Bounds from concavity in the t–J model on a chain with four-rings, pentagons and four sites per cell at n = 7/8

Spin-½ electrons move on an infinite one-dimensional lattice with sites A, B, C and D in each cell, and the operators c are projected so that no site is doubly occupied. Each cell's bonds, with the far end's cell offset in brackets, are of three types:
  α: A–C, B–C, B–C(1), C–A(1)
  β: C–D
  γ: D–D(1)
Coordination numbers are 2 for A and B, 5 for C, and 3 for D.

  H = Σ_bonds [−t T_ij + J(S_i·S_j − (1/4) n_i n_j)],

with T_ij = Σ_σ (c†_iσ c_jσ + h.c.), n_i = n_i↑ + n_i↓ and S_i the spin at i. Here t = −1 and J = 0.3. There are n = 7/8 electrons per site, or 7/2 per cell, and e is the ground-state energy per site. What do energy bounds at other values of J prove about w = ⟨∂H/∂J⟩ per site, in any ground state at J = 0.3?

Bounds on e and w are rounded outwards (lower ones down, upper ones up). Gaps come from the printed numbers.

Here w = ⟨S_i·S_j on α bonds⟩ − 0.25⟨n_i n_j on α bonds⟩ + 0.25⟨S_i·S_j on β bonds⟩ − 0.0625⟨n_i n_j on β bonds⟩ + 0.25⟨S_i·S_j on γ bonds⟩ − 0.0625⟨n_i n_j on γ bonds⟩, averaged over equivalent terms. The ground state at J = 0.3 is a trial state at any other J, so e(J) ≤ e(0.3) + (J − 0.3)w. A lower bound at a larger J therefore limits w from below, and one at a smaller J from above.

Lower bounds come from Anderson's argument. In a symmetry-averaged state equivalent terms have equal means, so one cell of H − μ Σ n_i has the same mean as any cluster operator h with the same total coefficient for each type of term. That mean is at least the lowest level of h over all particle numbers. The equivalent sites are A ~ B. The coefficients are optimized on the sites B0 C0 D0 C1 D1, and then on B0 C0 D0 A1 B1 C1 D1 A2 C2 D2, there with T_ij and S_i·S_j allowed on further pairs, in 3 s a point. Sites are named by position, so B1 is site B of cell 1. Upper bounds are from matrix-product states of bond dimension up to 56. The gap between the two is given relative to the energy that the upper bound gains over uncorrelated sites, filled at random.

At J = 0.3, with sites numbered from 1 as listed, the coefficients on five sites, at μ = 2.65, round to
  h = 4(T_12 + T_14)/2 + (T_23 + T_45)/2 + T_35 + 1.2(S_1·S_2 + S_1·S_4)/2 + 0.3(S_2·S_3 + S_4·S_5)/2 + 0.3 S_3·S_5 − 0.3(n_1 n_2 + n_1 n_4)/2 − 0.075(n_2 n_3 + n_4 n_5)/2 − 0.075 n_3 n_5 − 5.3 n_1 − 2.65(n_2 + n_4)/2 − 2.65(n_3 + n_5)/2.
With 0, 1, 2, … electrons the lowest levels are about 0.00, −6.78, −9.31, −11.12, −11.884, −11.881. The proved minimum gives e ≥ [−11.8842 + 2.65 × 3.5]/4 = −0.6523. A separate certificate, not shown, has less rounded coefficients, and its own minimum over all particle numbers gives −0.6522.

At J = 0.6, the coefficients on five sites, at μ = 2.09, round to
  h = 4(T_12 + T_14)/2 + (T_23 + T_45)/2 + T_35 + 2.4(S_1·S_2 + S_1·S_4)/2 + 0.6(S_2·S_3 + S_4·S_5)/2 + 0.6 S_3·S_5 − 0.6(n_1 n_2 + n_1 n_4)/2 − 0.15(n_2 n_3 + n_4 n_5)/2 − 0.15 n_3 n_5 − 4.18 n_1 − 2.09(n_2 + n_4)/2 − 2.09(n_3 + n_5)/2.
The levels are about 0.00, −5.86, −8.11, −10.09, −10.921, −10.922. The proved minimum gives e ≥ [−10.9225 + 2.09 × 3.5]/4 ≥ −0.9019. A separate certificate with less rounded coefficients gives −0.9017.

The table's other lower bounds, including all those on 10 sites, come from separate certificates that are not shown. Unless stated otherwise, what follows uses the better lower bound in each row.
J | lower bound, 5 sites | lower bound, 10 sites | upper bound | uncorrelated sites | gap
0 | −0.4069 | −0.3790 | – | – | –
0.075 | −0.4670 | −0.4018 | – | – | –
0.15 | −0.5283 | −0.4399 | −0.4191 | −0.0431 | 5.5%
0.225 | −0.5901 | −0.4811 | – | – | –
0.3 | −0.6522 | −0.5242 | −0.5006 | −0.0861 | 5.7%
0.45 | −0.7767 | −0.6132 | – | – | –
0.6 | −0.9017 | −0.7057 | −0.6724 | −0.1723 | 6.7%
0.9 | −1.1522 | −0.8993 | – | – | –
1.2 | −1.4036 | −1.0978 | – | – | –

The chords from J = 0.3 are:
  to 0: w ≤ (−0.5006 + 0.3790)/0.3 ≤ −0.405
  to 0.075: w ≤ (−0.5006 + 0.4018)/0.225 ≤ −0.439
  to 0.15: w ≤ (−0.5006 + 0.4399)/0.15 ≤ −0.404
  to 0.225: w ≤ (−0.5006 + 0.4811)/0.075 ≤ −0.260
  to 0.45: w ≥ (−0.6132 + 0.5006)/0.15 ≥ −0.751
  to 0.6: w ≥ (−0.7057 + 0.5006)/0.3 ≥ −0.684
  to 0.9: w ≥ (−0.8993 + 0.5006)/0.6 ≥ −0.665
  to 1.2: w ≥ (−1.0978 + 0.5006)/0.9 ≥ −0.664
So −0.664 ≤ w ≤ −0.439, from J = 1.2 and 0.075. The trial state has −0.557 (uncertified). With five sites the range is −1.004 to −0.312. The short chord to 0.45 is not the best, and over so small a step the gap 0.0236 amounts to 0.16 in w.

At J = 0.15 the best chords go to 0.6 and 0: w ≥ (−0.7057 + 0.4191)/0.45 ≥ −0.637 and w ≤ (−0.4191 + 0.3790)/0.15 ≤ −0.267, against −0.525 in the trial state.
At J = 0.6 the best chords go to 1.2 and 0.15: w ≥ (−1.0978 + 0.6724)/0.6 ≥ −0.709 and w ≤ (−0.6724 + 0.4399)/0.45 ≤ −0.516, against −0.587 in the trial state.
These two ranges overlap, so they do not prove that w changes at all. Concavity also fills in the table: e(0.375) is at least the average of −0.5242 and −0.6132, so at least −0.5687, and at most −0.5006 + 0.075 × (−0.439) ≤ −0.5335.